A particle in a polyomino of 16 squares with four partitions

· · · A B ·
C D E F G H
I J K L M N
· O P · · ·

A to P are unit squares. Walls of zero thickness stand between E and F, between F and L, between I and J and between M and N. Bound the lowest eigenvalue λ of the continuum −∇² in the lettered region, with ψ = 0 on its walls. Is the five-point finite-difference eigenvalue a bound here?

Bounds are rounded outwards (lower ones down, upper ones up). Gaps and percentages come from the printed bounds.

Enlarging the region lowers λ, so the enclosing 6×4 box gives λ ≥ π²(1/36 + 1/16) ≥ 0.8910. Rounding it into a disc of the same area 16 also lowers it (Faber–Krahn), so λ ≥ 2.4048²π/16 ≥ 1.135. Along a wall-to-wall chord of length ℓ, the kinetic energy is at least π²/ℓ² per unit probability. Summed over the axis-parallel chords through a point, 1/ℓ² is 1/16 + 1/9 = 25/144 in J, K and M; 1/9 + 1/9 = 2/9 in D, E and G; 1/9 + 1/4 = 13/36 in B, C, F, H, O and P; 1/4 + 1/4 = 1/2 in A; 1/16 + 1 = 17/16 in L; 1/4 + 1 = 5/4 in I and N. So λ ≥ 25π²/144 ≥ 1.713.

The inscribed 2×3 rectangle DEJKOP gives λ ≤ 13π²/36 ≤ 3.565. A better trial state mixes the normalized ground states of three rectangles, each extended by zero: u₁ on DEJKOP (2×3, level 3.565), u₂ on JKLM (4×1, level 10.49) and u₃ on CDE (3×1, level 10.97). Where they overlap, (∫uᵢuⱼ, ∫∇uᵢ·∇uⱼ) is (0.429, 0.737) for u₁u₂; (0.290, 0.637) for u₁u₃. These are rounded to the safe side, and ψ = 20u₁ + 2u₂ + u₃ has ∫ψ² ≥ 450.92 and ∫|∇ψ|² ≤ 1563.37, so λ ≤ 3.468.

Hersch's method gives each shared edge its own number p, and adds p∫ψ² over that edge to the energy on one side and −p∫ψ² on the other, which changes nothing in total. Each square then separates into intervals with these Robin coefficients at their ends (∞ at walls), and λ is at least the lowest square's level. The table gives each interval's two coefficients and its ground state, with rounded constants and coordinates measured within the square, and adds up the exact levels, each rounded down.

square | x ends: ground state | y ends: ground state | level ≥
A | (∞, −0.26): sin(1.39x) | (−0.6, ∞): sin(1.05(1−y)) | 1.91 + 1.10 = 3.01
B | (0.26, ∞): sin(1.72(1−x)) | (−0.97, ∞): sin(0.299(1−y)) | 2.96 + 0.08 = 3.04
C | (∞, −1.78): sinh(1.65x) | (2.64, ∞): sin(2.40(1−y)) | −2.74 + 5.77 = 3.03
D | (1.78, −0.1): sin(0.969x + 0.50) | (−0.18, ∞): sin(1.45(1−y)) | 0.93 + 2.09 = 3.02
E | (0.1, ∞): sin(1.63(1−x)) | (−0.87, ∞): sin(0.616(1−y)) | 2.66 + 0.38 = 3.04
F | (∞, −1.16): sinh(0.704x) | (∞, 0.6): sin(1.88y) | −0.50 + 3.53 = 3.03
G | (1.16, 1.78): cos(1.52x − 0.65) | (0, 0.97): cos(0.851y) | 2.30 + 0.72 = 3.02
H | (−1.78, ∞): sinh(1.65(1−x)) | (2.64, ∞): sin(2.40(1−y)) | −2.74 + 5.77 = 3.03
I | (∞, ∞): sin(πx) | (∞, −2.64): sinh(2.61y) | 9.86 − 6.83 = 3.03
J | (∞, −0.07): sin(1.52x) | (0.61, 0.18): cos(0.840y − 0.63) | 2.32 + 0.70 = 3.02
K | (0.07, 2.6): sin(1.20(1−x) + 0.43) | (0.97, 0.87): cos(1.26y − 0.66) | 1.43 + 1.58 = 3.01
L | (−2.6, 0.8): cosh(2.61(1−x) + 0.32) | (∞, ∞): sin(πy) | −6.84 + 9.86 = 3.02
M | (−0.8, ∞): sin(0.759(1−x)) | (∞, 0): sin(πy/2) | 0.57 + 2.46 = 3.03
N | (∞, ∞): sin(πx) | (∞, −2.64): sinh(2.61y) | 9.86 − 6.83 = 3.03
O | (∞, −0.25): sin(1.39x) | (∞, −0.61): sin(1.04y) | 1.94 + 1.08 = 3.02
P | (0.25, ∞): sin(1.72(1−x)) | (∞, −0.97): sin(0.299y) | 2.94 + 0.08 = 3.02

Hence λ ≥ 3.01, set by A and K. Subdividing tightens this. Each row below uses the optimal p on its grid for the lower bound, and Rayleigh–Ritz with piecewise biquadratic functions for the upper one. Graded parts grow as 1:3:5:… from both ends.

parts per side | numbers p | functions | lower | upper | gap/upper | time
1 | 18 | 37 | 3.02 | 3.27 | 7.6% | 6 ms
2 equal | 100 | 201 | 3.07 | 3.23 | 5.0% | 20 ms
4 equal | 456 | 913 | 3.136 | 3.210 | 2.3% | 40 ms
8 equal | 1936 | 3873 | 3.168 | 3.204 | 1.1% | 0.1 s
8 graded | 1936 | 3873 | 3.184 | 3.200 | 0.50% | 0.1 s
16 graded | 7968 | 15937 | 3.1939 | 3.1986 | 0.15% | 0.7 s

The certificate's 3.01 closes 87% of the gap between the chords' 1.713 and the upper bound 3.1986.

On a box, the five-point Laplacian always underestimates λ. On this region it gives, in floating point:

spacing | inner points | eigenvalue | verdict
1/2 | 37 | 3.2505 | too high
1/3 | 103 | 3.2599 | too high
1/4 | 201 | 3.2521 | too high
1/6 | 493 | 3.2375 | too high
1/8 | 913 | 3.2283 | too high
1/12 | 2137 | 3.2182 | too high
1/16 | 3873 | 3.2129 | too high
1/24 | 8881 | 3.2077 | too high

So it is not a lower bound here.